Gap of an XYZ ferromagnet at its factorizing field on the diamond lattice

Spins ½ sit on the diamond lattice (each site has 4 neighbours). H sums a term h over the bonds: P + 2Q, where P projects on 2|↑↑⟩ − 3|↓↓⟩ and Q on the singlet. Bound the least nonzero level Δ in the limit of large tori.

All bounds are rounded outwards (lower ones down, upper ones up). The percentage width comes from the printed bounds.

In Pauli matrices, h = 3/4 − (19/26)XX′ − (7/26)YY′ − (1/4)ZZ′ − (5/52)(Z + Z′). The two uniform products of |↑⟩ ± (√6/3)|↓⟩ have zero energy, and overlap by 1/5 per site.

Upper bounds. Call one ground state's spin 0 and the orthogonal spin 1. Then h gives 01 the energy 19/13 and 11 the energy 1/13, with amplitude −7/13 for 01 ↔ 10 and −√6/13 for 01 ↔ 11. Waves of a few flips become orthogonal to both ground states on large tori. One flip spread evenly over all sites costs 4 × 12/13 = 48/13. The normalized uniform waves of one flip and two on bonds have the matrix [[48/13,−4√3/13], [−4√3/13,115/13]], whose lowest level gives Δ ≤ 3.64. Bloch waves of all configurations within 1 move of one flip (6 per cell, 0.02 s) give 3.64, and 99.0% of the best one's weight is on single flips. Allowing up to 4 moves gains nothing in the first 3 digits.

Lower bounds come from H² ≥ γH. In H², products of disjoint bonds are ≥ 0, and adjacent ones obey {h,h′} ≥ −c(h + h′), with c set by the worse parity sector of three spins:
on ↓↑↑, ↑↓↑, ↑↑↓, ↓↓↓: h + h′ = [[17,−13,0,−6], [−13,26,−13,0], [0,−13,17,−6], [−6,0,−6,18]]/13, {h,h′} = [[104,−221,205,−132], [−221,338,−221,156], [205,−221,104,−132], [−132,156,−132,162]]/169, c = 101/221
Also h ≤ h² ≤ 2h. So each bond is left with γ = 1 − 6 × 101/221 ≈ −1.7, which proves nothing.

Knabe's argument squares the star of bonds at each site, which counts each adjacent pair once and each h² twice. The star of 4 has gap ≥ 1.139 (a root of 169x⁴ − 2470x³ + 11990x² − 21680x + 12504). Then each bond is left with γ = 1.139 + 1.139 − 2, and Δ ≥ 0.278.
The hexagons of bonds have gap ≥ 1.601. Square each instead, with weight 1/2 so that no product is overcounted, correct the count of h², and pay c for the adjacent pairs left over. Then each bond is left with γ = 3 × 1.601 − 4, and Δ ≥ 0.803.

A semidefinite program instead splits H² − γH, sharing out its nearby products and each P and Q among clusters so that every cluster's operator is ≥ 0:
clusters added | shapes so far | unknown weights | Δ ≥ | seconds
three connected sites | 1 | 2 | fails (≈ −0.98) | 0.01
a site with its neighbours and all their mutual bonds | 2 | 5 | 1.05 | 0.04
loops of 6 sites | 3 | 10 | 3.30 | 0.09
all connected sets of 4 | 6 | 25 | 3.30 | 0.08
all connected sets of 5 | 12 | 87 | 3.34 | 0.2
Without the products of disjoint bonds, the last row would give 1.05.

So 3.34 ≤ Δ ≤ 3.64, a width of 8.2% of the upper bound.